An exciton in a polarizable monolayer

The Rytova–Keldysh attraction with screening length r₀ = 0.5 is v = ∫₀^∞ e^(−t) dt/√(r² + 0.25t²). In excitonic units the relative motion in the continuum plane has H = −½∇² + V, with V = −v. Enclose E, the third level with angular momentum m = 0.

Bounds are rounded outwards (lower ones down, upper ones up), and coefficients so as to lower each tangent and raise the parabola. Gaps and percentages come from the printed numbers.

Near 0, v ≈ 2 ln(0.5615/r) + 4r, and far out v ≈ 1/r − 0.25/r³. Since V ≥ −1/r, the Coulomb level with two nodes, n = 5/2, gives E ≥ −1²/(2·2.5²) = −2/25. V is convex in 1/r, so it lies above its tangent at r = 6.4, −0.0018 − 0.9831/r. Hence E ≥ −0.0018 − 0.9831²/(2·2.5²) ≥ −0.0792. V is concave in r², so it lies below the parabola −0.05996 + 0.00003197r² that touches at r = 25. Its frequency is ω = √0.00006394, so E ≤ −0.05996 + 5ω ≤ −0.01997.

Some values, each from the unrounded v:
r | r·v | V | tangent | parabola
0.4 | 0.705 | −1.76 | −2.46 | −0.0600
1 | 0.881 | −0.881 | −0.985 | −0.0599
3 | 0.977 | −0.326 | −0.330 | −0.0597
6 | 0.993 | −0.166 | −0.166 | −0.0588
9 | 0.997 | −0.111 | −0.111 | −0.0574
10 | 0.998 | −0.0998 | −0.100 | −0.0568
20 | 0.999 | −0.0500 | −0.0510 | −0.0472
30 | 1.00 | −0.0333 | −0.0346 | −0.0312
60 | 1.00 | −0.0167 | −0.0182 | 0.0551

Temple's E ≥ ⟨H⟩ − variance/(ρ − ⟨H⟩) needs a floor ρ under all but three levels of m = 0. The tangent at r = 12, with n = 7/2, gives −0.00029 − 0.995²/(2·3.5²) ≥ −0.0407. That is used as ρ.

Lehmann's and Ritz's bounds from (1 + αr)exp(−αr), with a geometric sequence of α chosen afresh in each row. The moments (uncertified) are Ritz's, and the variance is that of the mixture with the highest Temple bound. Gaps are relative to the binding at the best upper bound.
functions | first α | ratio | ⟨r⟩ | ⟨v⟩ | variance | lower | upper | gap/binding | seconds, given the α
3 | 0.17 | 2 | 16.3 | 0.0775 | 4.8e-4 | −0.085 | −0.057 | 0.44 | 0.04
4 | 0.2 | 1.5 | 11.8 | 0.118 | 3.8e-4 | −0.081 | −0.063 | 0.28 | 0.2
5 | 0.2 | 2 | 13.5 | 0.105 | 1.9e-4 | −0.0713 | −0.0629 | 0.13 | 0.03
7 | 0.2 | 2 | 13.5 | 0.106 | 5.4e-5 | −0.0653 | −0.0629 | 0.037 | 0.04
10 | 0.05 | 2 | 12.4 | 0.115 | 2.3e-5 | −0.06476 | −0.06399 | 0.012 | 0.05
14 | 0.2 | 1.5 | 11.7 | 0.121 | 3.7e-6 | −0.06442 | −0.06431 | 0.0017 | 0.07
19 | 0.08 | 1.5 | 11.8 | 0.121 | 1.6e-7 | −0.0643307 | −0.0643238 | 1.1e-4 | 0.1

So −0.0643307 ≤ E ≤ −0.0643238. Half of the variance comes from r < 5.2 with three functions, and from r < 8.7e-4 with 19. Relative to the binding energy, the earlier lower bounds fall short of the best upper one by 24% (Coulomb) and 23% (tangent). With reduced mass 0.2 and mean permittivity 6, the units are 1.59 nm and 151 meV, and the binding is about 9.71 meV.

Varying r₀:
r₀ | tangent | parabola | lower | upper
0.175 | −0.08 | −0.01998 | −0.07128 | −0.07105
0.35 | −0.0796 | −0.01998 | −0.066990 | −0.066906
0.5 | −0.0792 | −0.01997 | −0.064331 | −0.064323
0.7 | −0.0784 | −0.01996 | −0.06171 | −0.06156
1.4 | −0.0747 | −0.01985 | −0.055052 | −0.054995